An electron and two charges in a hard ellipse

Let r₁ and r₂ be the distances from z = −0.25 and z = 0.25 on the axis. An electron is kept to r₁ + r₂ < 1.5, with ψ = 0 on the boundary and H = −½∇² − 1/r₁ − 2/r₂, in effective atomic units. Enclose E, the lowest level that is even in y, in the continuum (y, z) plane.

Bounds are rounded outwards (lower ones down, upper ones up), as are the least and greatest ratios before they are added. Gaps come from the printed numbers.

Removing the wall and merging the charges gives E ≥ −18.

With ξ, η = (r₁ ± r₂)/0.5 and ψ = f(ξ)g(η), 2r₁r₂(H − ε)ψ/ψ = α(ξ) + β(η), where
  αf = (1 − ξ²)f″ − ξf′ − (0.125εξ² + 1.5ξ)f,
  βg = (η² − 1)g″ + ηg′ + (0.125εη² − ½η)g.
For positive f and g that vanish at the wall, min α + min β ≥ 0 proves E ≥ ε, and max α + max β ≤ 0 proves E ≤ ε, since (H − ε)ψ/ψ then has one sign (Barta). Put ξ = 1 + 2t in f and η = 1 − 2t in g, with derivatives in t from now on. When a quotient's numerator and denominator are expanded in t^j(1 − t)^(n − j), it is a weighted mean of the ratios of their coefficients.

At ε = −12:
  αf = −(t + t²)f″ − (0.5 + t)f′ + (3t + 6t²)f, and a finite α needs f″(1) = −(3/4)f′(1),
  f = (1 − t)(43 − 60t + 49t² − 20t³ + 4t⁴) = 43 − 103t + 109t² − 69t³ + 24t⁴ − 4t⁵,
  α = (51.5 − 43.5t − 13t² − 19t³ + 134t⁴ − 108t⁵ + 24t⁶)/(43 − 60t + 49t² − 20t³ + 4t⁴),
  with ratios 51.5/43 ≈ 1.1977, 265.5/198 ≈ 1.3409, 542/394 ≈ 1.3756, 524/436 ≈ 1.2018, 336.5/283 ≈ 1.1890, 142.5/102 ≈ 1.3971, 26/16 ≈ 1.6250.
  βg = −(t − t²)g″ − (0.5 − t)g′ − (2 − 7t + 6t²)g,
  g = 3 − 5t + 4t² − t³,
  β = (−3.5 + 14t − 37.5t² + 51t³ − 31t⁴ + 6t⁵)/(3 − 5t + 4t² − t³),
  with ratios −3.5/3 ≈ −1.1667, −3.5/10 ≈ −0.3500, −16.5/14 ≈ −1.1786, −12.5/11 ≈ −1.1364, −3/5 ≈ −0.6000, −1/1 ≈ −1.0000.
Since 1.189 − 1.179 > 0, E ≥ −12.

At ε = −7:
  αf = −(t + t²)f″ − (0.5 + t)f′ − (0.625 − ½t − 3.5t²)f,
  f = (1 − t)(16 − 14t + 7t² − t³) = 16 − 30t + 21t² − 8t³ + t⁴,
  α = (5 − 1.25t + 2.625t² − 28.875t³ + 24t⁴ − 3.5t⁵)/(16 − 14t + 7t² − t³),
  with ratios 5/16 ≈ 0.313, 23.75/66 ≈ 0.360, 47.625/111 ≈ 0.429, 21.5/96 ≈ 0.224, −5.875/43 ≈ −0.137, −2/8 ≈ −0.250.
  βg = −(t − t²)g″ − (0.5 − t)g′ − (1.375 − 4.5t + 3.5t²)g,
  g = 4 − 7t + 7t² − 4t³ + t⁴,
  β = (−2 − 0.375t + 2.875t² + 11.5t³ − 27.875t⁴ + 18.5t⁵ − 3.5t⁶)/(4 − 7t + 7t² − 4t³ + t⁴),
  with ratios −2/4 ≈ −0.500, (−99/8)/17 ≈ −0.728, −29/32 ≈ −0.906, −20.75/34 ≈ −0.610, −9.875/21 ≈ −0.470, −5.125/7 ≈ −0.732, −0.875/1 ≈ −0.875.
Since 0.43 − 0.47 < 0, E ≤ −7.

Polynomials fitted to flatten α and β do better, and are checked exactly. Numerical solutions guide the fits and each ε. The ranges are taken at ε ≈ E, and gaps are relative to the free level's binding 8 for charge 2. Degrees 2 and 3 gave no enclosure.
degree | range of α | range of β | lower | upper | relative gap | seconds
4 | 0.25 | 0.020 | −11.5 | −8.1 | 0.43 | 0.1
6 | 0.0010 | 2.5e-4 | −9.644 | −9.631 | 0.0016 | 0.1
8 | 1.2e-4 | 1.6e-6 | −9.6379 | −9.6367 | 1.5e-4 | 0.2
11 | 7.3e-7 | 3.7e-10 | −9.6373036 | −9.6372965 | 8.9e-7 | 0.2
α and β approach the separation constants 0.8095 and −0.8095 (uncertified).

Varying the wall's ξ:
wall's ξ | lower | upper
2.4 | −7.7816 | −7.7815
3 | −9.6374 | −9.6373
3.8 | −10.2589 | −10.2588
4.6 | −10.3898 | −10.3896